Weighted clusters for the spin-1/2 Heisenberg model on a four-coordinated trigonal net, J = (1, 0.5)

Spins 1/2 sit on an infinite four-coordinated trigonal net. Its 3D cell has six sites (A1 to A6), and A3(−1,1,−1) is A3 shifted by (−1,1,−1) cells. Each cell's twelve bonds form two symmetry classes:
class 1, J₁ = 1: A1–A3, A1–A3(−1,1,−1), A2–A5, A2–A5(−1,1,1), A4–A6, A4–A6(−1,−1,1) (making chains)
class 2, J₂ = 0.5: A1–A2, A1–A2(0,0,−1), A3–A4, A3–A4(1,0,0), A5–A6, A5–A6(0,−1,0) (making chains)
H = Σ J Sᵢ·Sⱼ counts each bond once, with ħ = 1. Bound the ground-state energy per site, e.

Bounds are rounded outwards (lower ones down, upper ones up). Unless stated otherwise, gaps and percentages come from the printed numbers.

Let c₁, c₂ be the means of ⟨S·S⟩ over each class. Then e = c₁ + 0.5 c₂. Adding angular momenta shows 2c₁ + c₂ ≥ −5/4 on a three-arm star (A1, A2, A3, A3(−1,1,−1)). Multiplying by 0.5 gives e ≥ −0.6250.

Any state bounds e from above. These repeat a unit along the given cell vectors, perhaps with commuting or disjoint gates on top, so that interval arithmetic can evaluate them on the infinite lattice.
optimized unit | repeated by | e ≤
six unentangled spins | (1,0,0) (0,1,0) (0,0,1) | −0.375 + 10⁻⁶
six spins with 12 commuting gates exp(−iθSᶻSᶻ), one a bond, in local axes | (1,0,0) (0,1,0) (0,0,1) | −0.4973
one 16-site and one 8-site cluster | (1,1,0) (1,0,−2) (1,−1,0) | −0.4773
one 16-site and one 8-site cluster joined by five 4-site gates | (1,1,0) (1,0,−2) (1,−1,0) | −0.4940

For Anderson's cluster bound, spread one cell's total couplings, 6 for c₁ and 3 for c₂, over the matching terms in a cluster, to make an operator W. Averaged over its symmetry copies, ⟨W⟩ = 6e in the ground state, so e ≥ λ/6 for its lowest eigenvalue λ. The weights can be tuned, and other terms added with weights that cancel over equivalent places, since neither changes that average. These are six of 49 clusters tried with tuned weights, each the best trade-off of bound and simplicity in its size range, except V, picked as a weaker contrast:
I, A1 with its four neighbours: A1, A2, A2(0,0,−1), A3, A3(−1,1,−1)
II, a class-1 bond with its six neighbours: A1, A3, A2, A4, A2(0,0,−1), A4(1,0,0), A1(1,−1,1), A3(−1,1,−1)
III, a class-1 bond with its six neighbours and two further sites: A1, A3, A2, A4, A2(0,0,−1), A4(1,0,0), A1(1,−1,1), A3(−1,1,−1), A5, A6
IV, a class-1 bond with its six neighbours and four further sites: A1, A3, A2, A4, A2(0,0,−1), A4(1,0,0), A1(1,−1,1), A3(−1,1,−1), A5, A6, A5(−1,1,1), A6(−1,−1,1)
V, a hexagon with six of its twelve neighbours: A1, A2, A5, A6, A4, A3, A1(0,0,1), A2(0,0,−1), A3(−1,0,0), A4(1,0,0), A5(0,1,0), A6(0,−1,0)
VI, a class-1 bond with its six neighbours and six further sites: A1, A3, A2, A4, A2(0,0,−1), A4(1,0,0), A1(1,−1,1), A3(−1,1,−1), A5, A6, A1(0,0,1), A3(−1,0,0), A5(−1,1,1), A6(−1,−1,1)

The table has certified lower bounds on e, with the number of free weights in brackets. The gap is from a row's best bound to the best trial state's energy, relative to that energy's magnitude, 0.4973.
cluster | sites | bonds by class | equal weights | tuned weights | added pair terms | added four-site terms | gap | seconds
I | 5 | 2+2 | −0.5877 | none free | none free | none free | 18% | <0.1
II | 8 | 3+4 | −0.6077 | −0.5837 (2) | −0.5808 (4) | −0.5808 (10) | 17% | 0.2
III | 10 | 5+5 | −0.6704 | −0.5783 (4) | −0.5678 (9) | −0.5674 (30) | 14% | 0.8
IV | 12 | 7+5 | −0.6188 | −0.5705 (5) | −0.5613 (15) | not run | 13% | 0.8
V | 12 | 3+9 | −0.7775 | −0.7686 (1) | none free | none free | 55% | 0.4
VI | 14 | 7+7 | −0.5997 | −0.5668 (6) | −0.5508 (24) | not run | 11% | 4
On VI, tuned weights close 32% of the gap from −0.5997 and added pair terms 16%. The 10 sites of III beat the 12 of V by 0.2012.

Number the sites of VI from 1 to 14. Each row's terms share its weight evenly.
for | terms | equal weight | mean in a ground state of that W | tuned weight
c₁ | 1–2 | 6/7 | −0.264 | 2.2
c₁ | 1–8, 2–7 | 12/7 | −0.584 | 2.2
c₁ | 3–9, 4–10 | 12/7 | −0.380 | 0.8
c₁ | 3–13, 4–14 | 12/7 | −0.529 | 0.8
c₂ | 1–3, 2–4 | 6/7 | −0.138 | 1.8
c₂ | 1–5, 2–6 | 6/7 | −0.300 | 0.9
c₂ | 3–11, 4–12 | 6/7 | −0.276 | 0.3
c₂ | 9–10 | 3/7 | −0.470 | 0
Equal weights let c₁ be −0.584 on 1–8 but −0.264 on the equivalent 1–2. Tuning gives these two terms the weights 1.1 and 2.2, and both means become −0.443 in a mixture of the tuned W's lowest states. For total Sᶻ = 0, 1, 2, 3, 4, W's lowest levels are −3.4005, −3.3883, −3.3535, −3.2676, −2.9217, and no other sector goes below the least of them. With these rounded weights, interval Cholesky factorization proves W ≥ −3.4006, so e ≥ −0.5668.

That optimum still tells apart operators that the lattice makes equivalent. Added terms equalize the sets (a), (b) and (c) in turn, each the best of up to four tried, using six of the 18 further free weights.
set | added terms | mean just before its turn | weight
(a) | S·S on 1–12, 2–11 | −0.155 | 0.19
(a) | S·S on 5–9, 6–10 | −0.326 | −0.19
(b) | S·S on 1–4, 2–3 | 0.157 | −0.21
(b) | S·S on 1–9, 2–10 | 0.172 | −0.92
(b) | S·S on 3–10, 4–9 | 0.187 | 0.22
(b) | S·S on 5–8, 6–7 | 0.224 | 0.64
(b) | S·S on 11–13, 12–14 | 0.233 | 0.27
(c) | S·S on 1–14, 2–13 | −0.177 | 0.37
(c) | S·S on 7–10, 8–9 | −0.228 | −0.37
The eight earlier weights are now 2.42, 2.43, 0.54, 0.61, 1.35, 1.28, 0.38, −0.01. With this rounding, W ≥ −3.3261, so e ≥ −0.5544, a gain of 0.0124. With unrounded weights, the three steps bring 22%, 66% and 12% of the gain. The table's −0.5508 comes from a separate certificate, with all 24 free weights tuned to seven decimals.

The best lower bound is the table's entry for VI with added pair terms, whose certificate isn't printed. So −0.5508 ≤ e ≤ −0.4973, which is 0.1223 to 0.1758 below the unentangled state's −0.375. Quantum Monte Carlo on 1296 sites at temperature 1/40 gives an uncertified −0.5114 ± 0.0001, 74% of the way from the lower bound to the upper.
uncertified mean | optimum of cluster VI | best trial state | difference × coefficient in e
c₁ | −0.4409 | −0.3771 | 0.0638
c₂ | −0.2196 | −0.2406 | −0.0105
The last column adds up to 0.0533, which differs from cluster VI's gap of 0.0535 owing to rounding.

Retuning cluster IV, without added terms, at other values of J₂ gives these bounds, beside its uncertified means:
J₂ | e ≥ | c₁ | c₂
−0.1 | −0.5022 | −0.50 | 0.04
0.1 | −0.5026 | −0.50 | −0.05
0.3 | −0.5258 | −0.47 | −0.18
0.7 | −0.6298 | −0.40 | −0.32
0.9 | −0.6988 | −0.37 | −0.36
1.3 | −0.8557 | −0.32 | −0.42
Used as a trial state at another J₂, the original ground state has energy e + (c₂)(J₂ − 0.5), which can't be below that row's bound. Since e ≤ −0.4973, J₂ = 1.3 gives c₂ ≥ (−0.8557 + 0.4973)/0.8 ≥ −0.448 and J₂ = −0.1 gives c₂ ≤ (−0.5022 + 0.4973)/(−0.6) ≤ 0.009.